A Jastrow factor for the transverse-field Ising model on a graph of eight sites and nine bonds

Each site has a spin ½ with Pauli matrices X, Y, Z, and a string is a product of these. Enclose the lowest eigenvalue E₀ of
  (a) H = −2Z₁Z₂ − 3Z₁Z₃ − 3Z₂Z₄ − 2Z₃Z₄ − 3Z₃Z₅ − 3Z₄Z₆ − 4Z₅Z₆ − 2Z₆Z₇ − 4Z₇Z₈ − X₁ − X₂ − 2X₃ − X₄ − X₅ − 2X₆ − 2X₇ − X₈
  (b) H = −Z₁Z₂ − Z₁Z₃ − Z₂Z₄ − Z₃Z₄ − Z₃Z₅ − Z₄Z₆ − Z₅Z₆ − Z₆Z₇ − Z₇Z₈ − 5X₁ − 5X₂ − 5X₃ − 5X₄ − 5X₅ − 5X₆ − 5X₇ − 5X₈

Bounds are rounded outwards (lower ones down, upper ones up). Percentages come from the rounded numbers as printed.

(a) Call a bond broken if its ZZ term is positive, and let ψ be the product of a factor x for each broken bond. No off-diagonal element of H is positive, so the least value of Hψ/ψ is a lower bound (Barta). Flipping a spin multiplies ψ by x for each of its bonds that breaks, and by 1/x for each that heals. Divide the size of each ZZ coupling into shares for its first and second site. Then Hψ/ψ is a sum over sites of a field term, the coefficient of X times those factors, and a bond term, the shares of the broken bonds minus those of the others. Each site can be minimized separately. Take
bond | x | shares of its two sites
1–2 | 2/5 | 5/4, 3/4
1–3 | 1/2 | 5/4, 7/4
2–4 | 1/2 | 7/4, 5/4
3–4 | 3/4 | 7/4, 1/4
3–5 | 1/2 | 7/4, 5/4
4–6 | 3/5 | 1/2, 5/2
5–6 | 2/5 | 5/4, 11/4
6–7 | 3/4 | 0, 2
7–8 | 1/4 | 5/2, 3/2
Each line names a site's bonds, and gives its field term plus its bond term for every pattern, in binary order with 1 for broken (00, 01, 10, 11 for two bonds):
  site 1 (1–2, 1–3), x = (2/5, 1/2), shares (5/4, 5/4): −1/5 − 5/2, −4/5, −5/4, −5 + 5/2; least −27/10
  site 2 (1–2, 2–4), x = (2/5, 1/2), shares (3/4, 7/4): −1/5 − 5/2, −4/5 + 1, −5/4 − 1, −5 + 5/2; least −27/10
  site 3 (1–3, 3–4, 3–5), x = (1/2, 3/4, 1/2), shares (7/4, 7/4, 7/4): −3/8 − 21/4, −3/2 − 7/4, −2/3 − 7/4, −8/3 + 7/4, −3/2 − 7/4, −6 + 7/4, −8/3 + 7/4, −32/3 + 21/4; least −45/8
  site 4 (2–4, 3–4, 4–6), x = (1/2, 3/4, 3/5), shares (5/4, 1/4, 1/2): −9/40 − 2, −5/8 − 1, −2/5 − 3/2, −10/9 − 1/2, −9/10 + 1/2, −5/2 + 3/2, −8/5 + 1, −40/9 + 2; least −22/9
  site 5 (3–5, 5–6), x = (1/2, 2/5), shares (5/4, 5/4): −1/5 − 5/2, −5/4, −4/5, −5 + 5/2; least −27/10
  site 6 (4–6, 5–6, 6–7), x = (3/5, 2/5, 3/4), shares (5/2, 11/4, 0): −9/25 − 21/4, −16/25 − 21/4, −9/4 + 1/4, −4 + 1/4, −1 − 1/4, −16/9 − 1/4, −25/4 + 21/4, −100/9 + 21/4; least −589/100
  site 7 (6–7, 7–8), x = (3/4, 1/4), shares (2, 5/2): −3/8 − 9/2, −6 + 1/2, −2/3 − 1/2, −32/3 + 9/2; least −37/6
  site 8 (7–8), x = (1/4), shares (3/2): −1/4 − 3/2, −4 + 3/2; least −5/2
So E₀ ≥ −27/10 − 27/10 − 45/8 − 22/9 − 27/10 − 589/100 − 37/6 − 5/2 ≥ −30.7262.

For an upper bound, take these blocks side by side (unnormalized, with Z = 1 on ↑):
  |↑↓↓⟩ + |↓↑↓⟩ + |↓↓↑⟩ + 7|↓↓↓⟩ on sites 1, 3 and 5, with ⟨X₁⟩ = ⟨X₃⟩ = ⟨X₅⟩ = 7/26, ⟨Z₁⟩ = ⟨Z₃⟩ = ⟨Z₅⟩ = −25/26, ⟨Z₁Z₃⟩ = ⟨Z₃Z₅⟩ = 12/13
  |↑↓↓⟩ + |↓↓↑⟩ + 7|↓↓↓⟩ on sites 2, 4 and 6, with ⟨X₂⟩ = ⟨X₆⟩ = 14/51, ⟨Z₂⟩ = ⟨Z₆⟩ = −49/51, ⟨X₄⟩ = 0, ⟨Z₄⟩ = −1, ⟨Z₂Z₄⟩ = ⟨Z₄Z₆⟩ = 49/51
  |↑↑⟩ + |↑↓⟩ + |↓↑⟩ + 6|↓↓⟩ on sites 7 and 8, with ⟨X₇⟩ = ⟨X₈⟩ = 14/39, ⟨Z₇⟩ = −35/39, ⟨Z₇Z₈⟩ = 35/39
A term's mean is the product of its parts' means in the blocks. This gives ⟨H⟩ = −2·(−25/26)·(−49/51) − 3·(12/13) − 3·(49/51) − 2·(−25/26)·(−1) − 3·(12/13) − 3·(49/51) − 4·(−25/26)·(−49/51) − 2·(−49/51)·(−35/39) − 4·(35/39) − 7/26 − 14/51 − 2·(7/26) − 7/26 − 2·(14/51) − 2·(14/39) − 14/39 ≤ −27.0608.

Hence −30.7262 ≤ E₀ ≤ −27.0608, a gap of 14% of the trial energy's depth below the spectrum's mean (at 0). Numerically (uncertified) E₀ ≈ −27.2921, so the lower bound has 94% of the slack.

(b) Take
bond | x | shares of its two sites
1–2 | 7/8 | 1/2, 1/2
1–3 | 7/8 | 1/2, 1/2
2–4 | 7/8 | 1/2, 1/2
3–4 | 7/8 | 1/2, 1/2
3–5 | 7/8 | 1/2, 1/2
4–6 | 7/8 | 1/2, 1/2
5–6 | 7/8 | 1/2, 1/2
6–7 | 7/8 | 1/2, 1/2
7–8 | 7/8 | 1/2, 1/2
The site terms are
  sites 1 (1–2, 1–3), 2 (1–2, 2–4), 5 (3–5, 5–6) and 7 (6–7, 7–8), x = (7/8, 7/8), shares (1/2, 1/2): −245/64 − 1, −5, −5, −320/49 + 1; least −271/49
  sites 3 (1–3, 3–4, 3–5), 4 (2–4, 3–4, 4–6) and 6 (4–6, 5–6, 6–7), x = (7/8, 7/8, 7/8), shares (1/2, 1/2, 1/2): −1715/512 − 3/2, −35/8 − 1/2, −35/8 − 1/2, −40/7 + 1/2, −35/8 − 1/2, −40/7 + 1/2, −40/7 + 1/2, −2560/343 + 3/2; least −4091/686
  site 8 (7–8), x = (7/8), shares (1/2): −35/8 − 1/2, −40/7 + 1/2; least −73/14
So E₀ ≥ −271/49 − 271/49 − 4091/686 − 4091/686 − 271/49 − 4091/686 − 271/49 − 73/14 ≥ −45.2275.

For an upper bound, take the state with X₁ = X₂ = X₃ = X₄ = X₅ = X₆ = X₇ = X₈ = 1. Only products of the fixed strings have nonzero means, so ⟨Z₁Z₂⟩ = ⟨Z₁Z₃⟩ = ⟨Z₂Z₄⟩ = ⟨Z₃Z₄⟩ = ⟨Z₃Z₅⟩ = ⟨Z₄Z₆⟩ = ⟨Z₅Z₆⟩ = ⟨Z₆Z₇⟩ = ⟨Z₇Z₈⟩ = 0. This gives ⟨H⟩ = −5 − 5 − 5 − 5 − 5 − 5 − 5 − 5 = −40.

Hence −45.2275 ≤ E₀ ≤ −40, a gap of 13% of the trial energy's depth below the spectrum's mean (at 0). Numerically E₀ ≈ −40.4573, so the lower bound has 91% of the slack.